Ising model on the flattened diamond lattice, with J₁, J₂, J₃, J₄ and J₆

The infinite flattened diamond lattice has sites (0,0,0), (1,1,1), repeated with periods (0,0,4), (2,0,2) and (0,2,2), with metric R² = 7x² + 7y² + z². Each site has a spin σ = ±1, and H = Σ J σᵢσⱼ, counting each pair once, with couplings labelled by symmetry class.

class | R² | example | pairs per site
1 | 15 | (0,0,0) to (1,1,1) | 2
2 | 16 | (0,0,0) to (0,0,4) | 1
3 | 23 | (0,0,0) to (−1,1,3) | 2
4 | 32 | (0,0,0) to (2,0,2) | 4
6 | 56 | (0,0,0) to (2,2,0) | 2

Bound the ground-state energy per site, E₀, for (J₁, J₂, J₃, J₄, J₆) = (4, −4, 1, 2, 2), (−3, 2, 3, 3, 1), (4, 2, 1, 1, 3) and (3, 1, 1, 1, 1).

With spatial averages C = ⟨σᵢσⱼ⟩, the energy per site is E = 2J₁C₁ + J₂C₂ + 2J₃C₃ + 4J₄C₄ + 2J₆C₆. An inequality that holds in every state of a small cluster can be averaged over all the cluster's symmetry images. That makes it a linear constraint on these moments in any configuration, periodic or not. Below, a, b, c, … are the values on a cluster's sites, in order, and brackets give the classes of their pairs. Each step adds a constraint that the last optimum violates, and minimizes E again. The steps were picked from a wider search, with the final certificate known.

For (4, −4, 1, 2, 2), E = 8C₁ − 4C₂ + 2C₃ + 8C₄ + 4C₆. Term by term, E ≥ −26 at the moments (C₁, C₂, C₃, C₄, C₆) = (−1, 1, −1, −1, −1).
On the triangle a (2,−2,0), b (0,0,0), c (2,0,2) [ac, bc in class 4; ab in 6], ⟨(a+b+c)²⟩ = 3 + 4C₄ + 2C₆ ≥ 1, as the sum is odd, so L₁ = 1 + 2C₄ + C₆ ≥ 0. It was −2 at the last optimum; now linear programming gives E ≥ −18 at (−1, 1, −1, −1, 1).
On the triangle a (0,0,0), b (1,1,1), c (2,0,2) [ab, bc in 1; ac in 4], (a+b+c)² ≥ 1 gives L₂ = 1 + 2C₁ + C₄ ≥ 0. It was −2; now E ≥ −14 at (−1/2, 1, −1, 0, −1).
On (1,1,−3), (0,0,0), (2,2,0) [ab, ac in 3; bc in 6], (a+b+c)² ≥ 1 gives L₃ = 1 + 2C₃ + C₆ ≥ 0. It was −2; now E ≥ −12 at (−1/2, 1, 0, 0, −1).
On (0,0,0), (1,1,1), (0,0,4) [ab in 1; ac in 2; bc in 3], (a+b−c)² ≥ 1 gives L₄ = 1 + C₁ − C₂ − C₃ ≥ 0. It was −1/2; now E ≥ −34/3 at (−1/3, 1, −1/3, −1/3, −1/3).
On a (2,0,−2), b (0,2,−2), c (0,0,0), d (2,2,0), e (1,1,1) [ce, de in 1; ae, be in 3; ac, ad, bc, bd in 4; ab, cd in 6], ⟨(a+b+c+d+e)²⟩ = 5 + 4C₁ + 4C₃ + 8C₄ + 4C₆ ≥ 1, so L₅ = 1 + C₁ + C₃ + 2C₄ + C₆ ≥ 0. It was −2/3; now E ≥ −9 at (−1/2, 1, −1/2, 0, 0).
The certificate is E + 9 = L₂ + (1/2)L₃ + (5/2)L₄ + (7/2)L₅ + (3/2)(1 − C₂), in which no term is negative. From above, a search of periodic cells suggests σ = −1 only where 3x + y ≡ 0, 2 mod 8 (8-site cell). Per cell 12 of 16, 0 of 8, 12 of 16, 16 of 32 and 8 of 16 pairs are antiparallel, which matches the optimum, so E₀ = −9.
Relative to the ordering energy (a uniformly random configuration’s energy minus this one’s), 9, the gap went 189%, 100%, 56%, 33%, 26%, 0, and dropping one constraint reopens it to 11% (L₂), 11% (L₃), 22% (L₄) or 26% (L₅). For general couplings the multipliers are J₁ + J₃ − 2J₆ on L₂, (J₁ + J₃ − 4J₄ + 2J₆)/2 on L₃, (J₁ − 3J₃ − 4J₄ + 6J₆)/2 on L₄, (4J₄ + 2J₆ − J₁ − J₃)/2 on L₅ and (3J₃ + 4J₄ − J₁ − 2J₂ − 6J₆)/2 on (1 − C₂). Varying J₆ alone, the proof holds for 3/2 ≤ J₆ ≤ 5/2. Below 3/2 the structure is beaten by σ = −1 only where z ≡ 0, 1 mod 4 (4-site cell), with moments (0, 1, 0, −1, 1). Above 5/2 it is beaten by σ = −1 only where y ≡ 0, 1 mod 4 (4-site cell), with moments (0, 1, 0, 0, −1).

For (−3, 2, 3, 3, 1), E = −6C₁ + 2C₂ + 6C₃ + 12C₄ + 2C₆. With L₁ to L₅, E ≥ −24 at (1, −1, −1, −1, 1).
On the sites of L₂, (a−b+c)² ≥ 1 gives L₆ = 1 − 2C₁ + C₄ ≥ 0. It was −2; now E ≥ −72/5 at (1/5, −1, −1, −3/5, 1).
On (2,0,−2), (0,0,0), (1,1,1) [bc in 1; ac in 3; ab in 4], (a+b+c)² ≥ 1 gives L₇ = 1 + C₁ + C₃ + C₄ ≥ 0. It was −2/5; now E ≥ −13 at (1/4, −1, −3/4, −1/2, 1/2).
On (0,0,0), (2,0,2), (0,0,4) [ac in 2; ab, bc in 4], (a+b+c)² ≥ 1 gives L₈ = 1 + C₂ + 2C₄ ≥ 0. It was −1; now E ≥ −11 at (1/4, 0, −3/4, −1/2, 1/2).
The certificate is E + 11 = (3/2)L₃ + (1/2)L₅ + (9/2)L₆ + (5/2)L₇ + 2L₈. Take σ = −1 only where x + y − 3z ≡ 0, 3, 4, 15 mod 16 (8-site cell). Per cell 6 of 16, 4 of 8, 14 of 16, 24 of 32 and 4 of 16 pairs are antiparallel, which matches the optimum, so E₀ = −11.
Relative to the ordering energy, 11, the gap went 118%, 31%, 18%, 0, and dropping one constraint reopens it to 9.1% (L₃), 1.8% (L₅), 82% (L₆), 9.1% (L₇) or 18% (L₈). As C₄ = −1/2 − (1/4)L₃ + (1/4)L₅ + (1/4)L₆ + (1/4)L₇, any configuration within ε of E₀ has −1/2 − (1/6)ε ≤ C₄ ≤ −1/2 + (1/2)ε.

For (4, 2, 1, 1, 3), E = 8C₁ + 2C₂ + 2C₃ + 4C₄ + 6C₆. With L₁ to L₈, E ≥ −12 at (−1, −1, 0, 1, −1).
On (0,0,0), (2,2,0), (1,1,1) [ac, bc in 1; ab in 6], (a+b+c)² ≥ 1 gives L₉ = 1 + 2C₁ + C₆ ≥ 0. It was −2; now E ≥ −8 at (0, −1, 0, 0, −1).
The certificate is E + 8 = 2L₅ + 3L₉ + 2(1 + C₂) + (1 + C₆). Take σ = −1 only where 2x + z ≡ 0, 2, 5, 7 mod 8 (8-site cell). Per cell 8 of 16, 8 of 8, 8 of 16, 16 of 32 and 16 of 16 pairs are antiparallel, which matches the optimum, so E₀ = −8.
Relative to the ordering energy, 8, the gap went 50%, 0, and dropping one constraint reopens it to 50% (L₉). Dropping just L₅ costs nothing. The simpler choice of σ = −1 only where x + y − z ≡ 0, 5 mod 8 (4-site cell) has moments (−1/2, −1, 1/2, 0, 0), so the certificate's nonzero terms are L₅ = 1 and 1 + C₆ = 1, and it lies 2·1 + 1 = 3 above the lower bound.

For (3, 1, 1, 1, 1), E = 6C₁ + C₂ + 2C₃ + 4C₄ + 2C₆. With L₁ to L₉, E ≥ −5 at (−1/2, −1, −1/2, 0, 0).
On a (1,−1,−1), b (−1,1,−1), c (0,0,0), d (−1,−1,1), e (1,1,1), f (0,−2,2), g (−2,0,2), k (2,0,2), l (0,2,2), m (1,−1,3), o (−1,1,3), p (0,0,4), add these lines, whose means follow the arrows:
  3(cd + ce) + 2(ac + bc) + df + dg + ek + el + fm + go + km + lo + mp + op → 20C₁
  2cp + am + bo → 4C₂
  2(cm + co) + af + ak + bg + bl + dp + ep → 10C₃
  ad + ae + bd + be + cf + cg + ck + cl + dm + do + em + eo → 12C₄
  2de + ab + fg + fk + gl + kl → 7C₆
Over 2¹² states the least sum is −11, so L₁₀ = 11 + 20C₁ + 4C₂ + 10C₃ + 12C₄ + 7C₆ ≥ 0. It was −8; now E ≥ −11/3 at (−1/3, −1/3, 1/3, −1/3, −1/3).
On a (0,0,0), b (2,2,0), c (1,1,1), d (2,0,2), e (0,2,2) [ac, bc, cd, ce in 1; ad, ae, bd, be in 4; ab, de in 6], ⟨(a+b+c+d+e)²⟩ = 5 + 8C₁ + 8C₄ + 4C₆ ≥ 1, so L₁₁ = 1 + 2C₁ + 2C₄ + C₆ ≥ 0. It was −2/3; now E ≥ −17/5 at (−1/2, −1, 3/10, 0, 0).
On the sites of L₁₀, add:
  2(ac + bc + cd + ce + fm + go + km + lo + mp + op) + df + dg + ek + el → 24C₁
  2(am + bo + cp) → 6C₂
  2(cm + co) + af + ak + bg + bl + dp + ep → 10C₃
  ad + ae + bd + be + cf + cg + ck + cl + dm + do + em + eo + fp + gp + kp + lp → 16C₄
  2ab + de + fg + fk + gl + kl → 7C₆
Over 2¹² states the least sum is −13, so L₁₂ = 13 + 24C₁ + 6C₂ + 10C₃ + 16C₄ + 7C₆ ≥ 0. It was −2; now E ≥ −16/5 at (−1/2, 0, −1/10, 0, 0).
On a (0,0,−4), b (2,2,−4), c (1,1,−3), d (2,0,−2), e (0,2,−2), f (1,−1,−1), g (−1,1,−1), k (3,1,−1), l (1,3,−1), m (0,0,0), o (2,2,0), p (1,1,1), r (2,0,2), s (0,2,2), add:
  6(cd + ce + mp + op) + 4(ac + bc + pr + ps) + 3(df + dk + eg + el + fm + gm + ko + lo) → 64C₁
  4cp + 2(am + bo + dr + es) → 12C₂
  4(cm + co + dp + ep) + af + ag + bk + bl + fr + gs + kr + ls → 24C₃
  3(dm + do + em + eo) + 2(ad + ae + bd + be + cf + cg + ck + cl + fp + gp + kp + lp + mr + ms + or + os) → 44C₄
  2(ab + de + fg + fk + gl + kl + mo + rs) → 16C₆
Over 2¹⁴ states the least sum is −32, so L₁₃ = 8 + 16C₁ + 3C₂ + 6C₃ + 11C₄ + 4C₆ ≥ 0. It was −3/5; now E ≥ −25/8 at (−5/16, −3/8, −1/16, 0, −3/8).
The certificate is E + 25/8 = (3/16)L₉ + (1/16)L₁₀ + (7/16)L₁₁ + (1/16)L₁₂ + (1/8)L₁₃. Take σ = −1 only where x + y − z ≡ 0, 5 mod 8 (4-site cell). Per cell 6 of 8, 4 of 4, 2 of 8, 8 of 16 and 4 of 8 pairs are antiparallel, and the moments are (−1/2, −1, 1/2, 0, 0), so −25/8 ≤ E₀ ≤ −3. The gap, (1/16)·2 = 1/8, comes from L₁₀ = 2. The search did not close it.
Relative to the ordering energy, 3, the gap went 67%, 22%, 13%, 6.7%, 4.2%, and dropping one constraint widens it to 13% (L₉), 5.6% (L₁₀), 8.9% (L₁₁), 6.1% (L₁₂) or 6.7% (L₁₃). The simpler choice of σ = −1 only where x ≡ 1 mod 2 (2-site cell) has moments (−1, 1, −1, 1, 1), so the certificate's nonzero terms are L₁₀ = 4, L₁₁ = 2, L₁₂ = 8 and L₁₃ = 4, and it lies (1/16)·4 + (7/16)·2 + (1/16)·8 + (1/8)·4 = 17/8 above the lower bound.

The searches whose results were kept took 0.9 s.